Casimir inequalities for the spin-(½, ½, 1, 1) Heisenberg ladder with alternating rungs

Each cell n ∈ ℤ has spins aₙ, bₙ, cₙ and dₙ of lengths ½, ½, 1 and 1 (ħ = 1), and

H = Σₙ [2 (aₙ·cₙ + bₙ·dₙ + cₙ·aₙ₊₁ + dₙ·bₙ₊₁) + 4 aₙ·bₙ + 3 cₙ·dₙ].

Bound the ground-state energy per cell, e, in exact rationals by adding angular momenta.

Bounds and percentage ranges are rounded outwards (lower ends down, upper ends up). The gap and percentages come from the printed bounds.

Averaged over n, let x = ⟨aₙ·cₙ + bₙ·dₙ + cₙ·aₙ₊₁ + dₙ·bₙ₊₁⟩/4, y = ⟨aₙ·bₙ⟩ and z = ⟨cₙ·dₙ⟩, so that e = 8x + 4y + 3z. A block here is two groups of spins, with one coupling inside each and one between them. The pairs in a group of total length A add up to [A(A + 1) − Σs(s + 1)]/2, and groups of lengths A ≥ B have a scalar product in [−B(A + 1), AB]. A block's lowest level, averaged over its images under the lattice's symmetries, is a linear inequality on the means, and a linear program combines these.

Single bonds give x ≥ −1, y ≥ −3/4 and z ≥ −2, so e ≥ −8 − 3 − 6 = −17.

Blocks of three spins:
- a₂·(c₁ + c₂) ≥ −½×(2 + 1), so x ≥ −3/4 (the last optimum had −1).
- a₁·(b₁ + c₁) ≥ −½×(3/2 + 1), so x + y ≥ −5/4 (was −7/4).
- d₁·(b₁ + c₁) ≥ −1×(3/2 + 1), so x + z ≥ −5/2 (was −3).
Then e = x + 4(x + y) + 3(x + z) ≥ −3/4 − 5 − 15/2 = −53/4 = −13.25. An optimal point is x = −3/4, y = −1/2, z = −7/4.

Blocks of four spins:
- a₂·(c₁ + b₂ + c₂) ≥ −½×(5/2 + 1), so 2x + y ≥ −7/4 (was −2).
Then e = 3(x + y) + (2x + y) + 3(x + z) ≥ −15/4 − 7/4 − 15/2 = −13. An optimal point is x = −1/2, y = −3/4, z = −2. Such blocks of five or six gain nothing in x, y and z alone.

All two-group blocks of up to six among seven consecutive spins (ordered a₁, b₁, c₁, d₁, a₂, …), with 10 unknowns, stay at −13.

From above, take products of blocks in which two groups at full length are coupled to their least total spin. The projection theorem gives the moments, and a bond between blocks has their product. Periods of 1 and 2 cells were searched.
- Single spins, repeated every cell: point a₁, d₁ up and b₁, c₁ down. Then x = −1/2, y = −1/4 and z = −1, so e ≤ −8.
- Pairs, repeated every cell: couple a₁ with b₁ to a singlet, so that ⟨a₁·b₁⟩ = −3/4; couple c₁ with d₁ to a singlet, so that ⟨c₁·d₁⟩ = −2. Then x = 0, y = −3/4 and z = −2, so e ≤ −9.
- Up to five spins, repeated every cell: couple a₁ + d₁ (spin 3/2) with b₁ + c₁ (spin 3/2) to a singlet, so that, for example, ⟨a₁·b₁⟩ = −5/12, ⟨a₁·c₁⟩ = −5/6 and ⟨c₁·d₁⟩ = −5/3. Then x = (−2×5/6 + 2×0)/4 = −5/12, y = −5/12 and z = −5/3, so e ≤ −10.

Numerically, weighted clusters of 10 spins certify e ≥ −11.426 (0.4 s for the best cluster tried), and a matrix-product state of bond dimension 32 certifies e ≤ −11.335 (2 s). The gap between the rational bounds −13 and −10 is 3.00, about 26% of |e| ≈ 11.335. By the numerical bounds, the rational lower bound's own error is 52 to 56% of that gap.

The matrix-product state has x = −0.5212, y = −0.4995 and z = −1.7228 (uncertified). Its excess over −13 is the sum of each inequality's slack times its multiplier:

inequality | slack | multiplier | product
x + y ≥ −5/4 | 0.2293 | 3 | 0.6879
2x + y ≥ −7/4 | 0.2081 | 1 | 0.2081
x + z ≥ −5/2 | 0.2560 | 3 | 0.7680

These products, from the rounded means, add up to 1.6640.